Rydberg blockade on a king's graph with vacancies (21 atoms), at detuning Δ = 1.5

21 atoms sit on a square grid of spacing 1 (dots are empty):
  1  2  3  .  .  4
  .  5  .  6  7  8
  9 10 11 12  . 13
 14  . 15  . 16  .
 17 18 19 20  . 21
A radius of 1.6 blockades 38 pairs. No such pair may be doubly excited. In units of half the Rabi frequency, H = −Σ σˣᵢ − Δk on the allowed configurations, where k counts excited atoms and Δ = 1.5. Bound the lowest energy E₀.

Bounds, including those on Hψ/ψ, ⟨k⟩ and the cliques' levels, are rounded outwards (lower ones down, upper ones up). Widths come from the printed bounds.

Keeping the blockade only inside the cliques {1,2}, {3}, {4}, {5,9,10}, {6,11,12}, {7,8,13}, {14,17,18}, {15,19,20}, {16,21} enlarges the space, which can only lower the energy. Each clique is then a superatom whose drive grows as √size, with lowest level −(1.5 + √(2.25 + 4×3))/2 > −2.638, −(1.5 + √(2.25 + 4×2))/2 > −2.351 and −(1.5 + √(2.25 + 4×1))/2 = −2, so E₀ ≥ −5×2.638 − 2×2.351 − 2×2 = −21.892.

Off-diagonal elements are ≤ 0, so E₀ ≥ min Hψ/ψ for any ψ > 0 (Barta). The N(k) configurations with k excitations leave at most F(k) atoms free to be excited. Take ψ = 1ᵏ. Then Hψ/ψ (last column) is lowest for an excited set that leaves the most free:
k | N | such a set | its free atoms | F | −k − 1.5k − F ≥
0 | 1 | {} | {1…21} | 21 | −21
1 | 21 | {21} | {1…15,17,18,19,20} | 19 | −21.5
2 | 172 | {1,3} | {4,7…21} | 16 | −21
3 | 712 | {4,13,21} | {1,2,3,5,6,9,10,11,12,14,15,17,18,19,20} | 15 | −22.5
4 | 1617 | {1,4,13,21} | {3,6,9,10,11,12,14,15,17,18,19,20} | 12 | −22
5 | 2061 | {1,3,4,13,21} | {9,10,11,12,14,15,17,18,19,20} | 10 | −22.5
6 | 1465 | {1,3,4,9,13,21} | {11,12,15,17,18,19,20} | 7 | −22
7 | 566 | {1,3,4,9,13,17,21} | {11,12,15,19,20} | 5 | −22.5
8 | 112 | {1,3,4,9,11,13,17,21} | {19,20} | 2 | −22
9 | 9 | {1,3,4,9,11,13,17,19,21} | {} | 0 | −22.5
So this ψ gives E₀ ≥ −22.50. From above, ψ = 1.7ᵏ weights the rows by N×2.89ᵏ ≈ 1, 60.7, 1437, 17,186, 112,798, 415,496, 853,542, 953,018, 545,005, 126,568. The unrounded weights give ⟨k⟩ ≥ 6.569, so E₀ ≤ −(1.5 + 2/1.7)⟨k⟩ ≤ −17.58.

Now let ψ be any function of k. Barta gives E₀ ≥ −22.25 if every ratio r(k) = ψ(k+1)/ψ(k) has F(k)r(k) ≤ 22.25 − 1.5k − k/r(k−1). Rounding each down:
  r(0) = 22.25/21 → 1.059
  r(1) = (22.25 − 1.5 − 1/1.059)/19 → 1.042
  r(2) = (22.25 − 3 − 2/1.042)/16 → 1.083
  r(3) = (22.25 − 4.5 − 3/1.083)/15 → 0.998
  r(4) = (22.25 − 6 − 4/0.998)/12 → 1.02
  r(5) = (22.25 − 7.5 − 5/1.02)/10 → 0.984
  r(6) = (22.25 − 9 − 6/0.984)/7 → 1.021
  r(7) = (22.25 − 10.5 − 7/1.021)/5 → 0.978
  r(8) = (22.25 − 12 − 8/0.978)/2 → 1.035
and finally 22.25 − 13.5 − 9/1.035 ≈ 0.054 ≥ 0. This is a tridiagonal eigenproblem with squared off-diagonals (k+1)F(k) = 21, 38, 48, 60, 60, 60, 49, 40, 18. Rayleigh's upper bound replaces F(k) by its mean (k+1)N(k+1)/N(k), giving 21, 2²×172/21 ≈ 32.8, 3²×712/172 ≈ 37.3, 4²×1617/712 ≈ 36.3, 5²×2061/1617 ≈ 31.9, 6²×1465/2061 ≈ 25.6, 7²×566/1465 ≈ 18.9, 8²×112/566 ≈ 12.7, 9²×9/112 ≈ 6.51.

Barta's and Rayleigh's bounds, each optimized separately, with parameters counted after symmetry and widths relative to the 5.6697 that driving provably gains below −13.5:
  ψ(k), from the two tridiagonal eigenvalues (9 parameters): [−22.2437, −17.6844], 80%
  a factor per excited atom (21 parameters, 0.1 s): [−20.5333, −19.1283], 25%
  × a function of k (29 parameters, 0.2 s): [−20.2869, −19.1304], 20%
  × a factor per free atom (46 parameters, 2 s): [−19.3685, −19.1659], 3.6%
  × pair factors at distance 2 in the blockade graph (96 parameters, 23 s): [−19.3030, −19.1666], 2.4%
  eigenvector (all 6736 configurations): [−19.1698, −19.1697]

Eigenvectors also give E₀ ≥ −17.521 at Δ = 1.25 and −20.9094 at 1.75. By concavity in Δ, the ground state's ⟨k⟩ lies between 4(19.1697 − 17.521) = 6.5948 and 4(20.9094 − 19.1697) = 6.9588.